Completing the square for a Coulomb-plus-quadratic potential in three dimensions

(a) A particle in three dimensions has H = −∇² + V with V = 9r² − 4/r (ħ²/2m = 1). E₀ is its lowest energy with angular momentum ℓ = 1. Bound E₀ from below by factorizing H, and from above by a trial state.
(b) As in (a), with V = 9r² − 10/r.

Bounds are rounded outwards (lower ones down, upper ones up). Gaps, and the percentages by which bounds miss, come from the rounded numbers as printed.

(a) Writing ψ = rYf(r), with Y a spherical harmonic, makes f a radial function in 5 dimensions, with ∇²f = f″ + 4f′/r and weight r⁴.

For real W(r), integrating ‖f′ + Wf‖² by parts gives H = A†A + U, with A = d/dr + W and U = V + div W − W², where div W = W′ + 4W/r (it is enough to treat f that vanish near r = 0). As A†A ≥ 0, E₀ ≥ inf U, and a number lies under U if the difference can be written with no negative term.

With W = a, U = 9r² − a² + (4a − 4)/r, and inf U is largest near a = 2.74. For W = 3,
  div W = 12/r and W² = 9
  U = 9r² − 9 + 8/r
  r(U − 20/3) = 9r³ − 47r/3 + 8 = (r − 3/4)²(9r + 23/2) + 2(r − 7/8)² + r/48 ≥ 0
so E₀ ≥ 20/3 > 6.66.

With W = br + a, U = (9 − b²)r² − 2abr + 5b − a² + (4a − 4)/r, and inf U is largest near a = 1.00 and b = 2.45. For W = 5r/2 + 1,
  div W = 25/2 + 4/r and W² = 25r²/4 + 5r + 1
  U = 11r²/4 − 5r + 23/2
  U − 203/22 = 11r²/4 − 5r + 25/11 = (11/4)(r − 10/11)² ≥ 0
so E₀ ≥ 203/22 > 9.22.

Upper bound. The mean energy of any trial state is at least E₀. The state f = e^(−a²r²/2) has ⟨rⁿ⁺²⟩/⟨rⁿ⟩ = (n + 5)/(2a²) and ⟨r⟩ = 8/(3√π·a), and kinetic energy 5a²/2. So ⟨H⟩ = 5a²/2 + 45/(2a²) − 16a/(3√π), which has a minimum near a = 1.90, and a = 15/8 gives E₀ ≤ 1125/128 + 32/5 − 10/√π = 9721/640 − 10/√π < 9.55.

So 9.22 ≤ E₀ ≤ 9.55, a gap of 3.6% of the kinetic energy (9.14). Numerically (uncertified) E₀ ≈ 9.474. On the same scale the lower bounds 6.66 and 9.22 miss it by 31% and 2.8%, and the upper by 0.83%. In the numerical state, and for the last W, ⟨A†A⟩ makes up 1% of E₀ − 203/22 and ⟨U − 203/22⟩ the other 99%.

(b) With W = a, U = 9r² − a² + (4a − 10)/r, and inf U is largest near a = 3.41. For W = 7/2,
  div W = 14/r and W² = 49/4
  U = 9r² − 49/4 + 4/r
  r(U + 5/2) = 9r³ − 39r/4 + 4 = 9r(r − 1/2)² + 9(r − 2/3)² ≥ 0
so E₀ ≥ −5/2 = −2.5.

With W = br + a, U = (9 − b²)r² − 2abr + 5b − a² + (4a − 10)/r, and inf U is largest near a = 2.50 and b = 1.69. For W = 5r/3 + 5/2,
  div W = 25/3 + 10/r and W² = 25r²/9 + 25r/3 + 25/4
  U = 56r²/9 − 25r/3 + 25/12
  U + 475/672 = 56r²/9 − 25r/3 + 625/224 = (56/9)(r − 75/112)² ≥ 0
so E₀ ≥ −475/672 > −0.707.

With W = kr + b + a/r, U = (9 − k²)r² − 2bkr − 2ak − b² + 5k + (−2ab + 4b − 10)/r + (3a − a²)/r², and inf U is largest near a = 0.0805, b = 2.04 and k = 2.21. For W = 9r/4 + 2 + 3/(32r),
  div W = 45/4 + 8/r + 9/(32r²) and W² = 81r²/16 + 9r + 283/64 + 3/(8r) + 9/(1024r²)
  U = 63r²/16 − 9r + 437/64 − 19/(8r) + 279/(1024r²)
  r²(U + 5/12) = 63r⁴/16 − 9r³ + 1391r²/192 − 19r/8 + 279/1024 = (r − 5/6)²[(63/16)(r − 13/42)² + 43/26432] + (1369/19824)(r − 109/296)² ≥ 0
so E₀ ≥ −5/12 > −0.417.

Upper bound. The state f = e^(−ar) has ⟨rⁿ⁺¹⟩/⟨rⁿ⟩ = (n + 5)/(2a), and kinetic energy a². So ⟨H⟩ = a² + 135/(2a²) − 5a, which has a minimum near a = 3.76, and a = 4 gives E₀ ≤ 16 + 135/32 − 20 = 7/32 < 0.219.

A more flexible state does better. Take f = (1 + 5r)φ with φ = e^(−5r), so that f′/φ = −25r. Averaging over the normalized φ², ⟨rⁿ⁺¹⟩/⟨rⁿ⟩ = (n + 5)/10, so ⟨1/r⟩ = 5/2, ⟨r⟩ = 1/2, ⟨r²⟩ = 3/10, ⟨r³⟩ = 21/100 and ⟨r⁴⟩ = 21/125. Then
  norm = ⟨25r² + 10r + 1⟩ = 15/2 + 5 + 1 = 27/2
  kinetic = ⟨625r²⟩ = 375/2
  potential = ⟨225r⁴ + 90r³ + 9r² − 250r − 100 − 10/r⟩ = 189/5 + 189/10 + 27/10 − 125 − 100 − 25 = −953/5
and E₀ ≤ (375/2 − 953/5)/(27/2) = −31/135 < −0.229.

So −0.417 ≤ E₀ ≤ −0.229, a gap of 1.4% of the kinetic energy (13.5). Numerically (uncertified) E₀ ≈ −0.3094. On the same scale the lower bounds −2.500, −0.707 and −0.417 miss it by 16%, 2.9% and 0.80%, and the upper bounds 0.219 and −0.229 by 3.9% and 0.60%. In the numerical state, and for the last W, ⟨A†A⟩ makes up 2% of E₀ + 5/12 and ⟨U + 5/12⟩ the other 98%.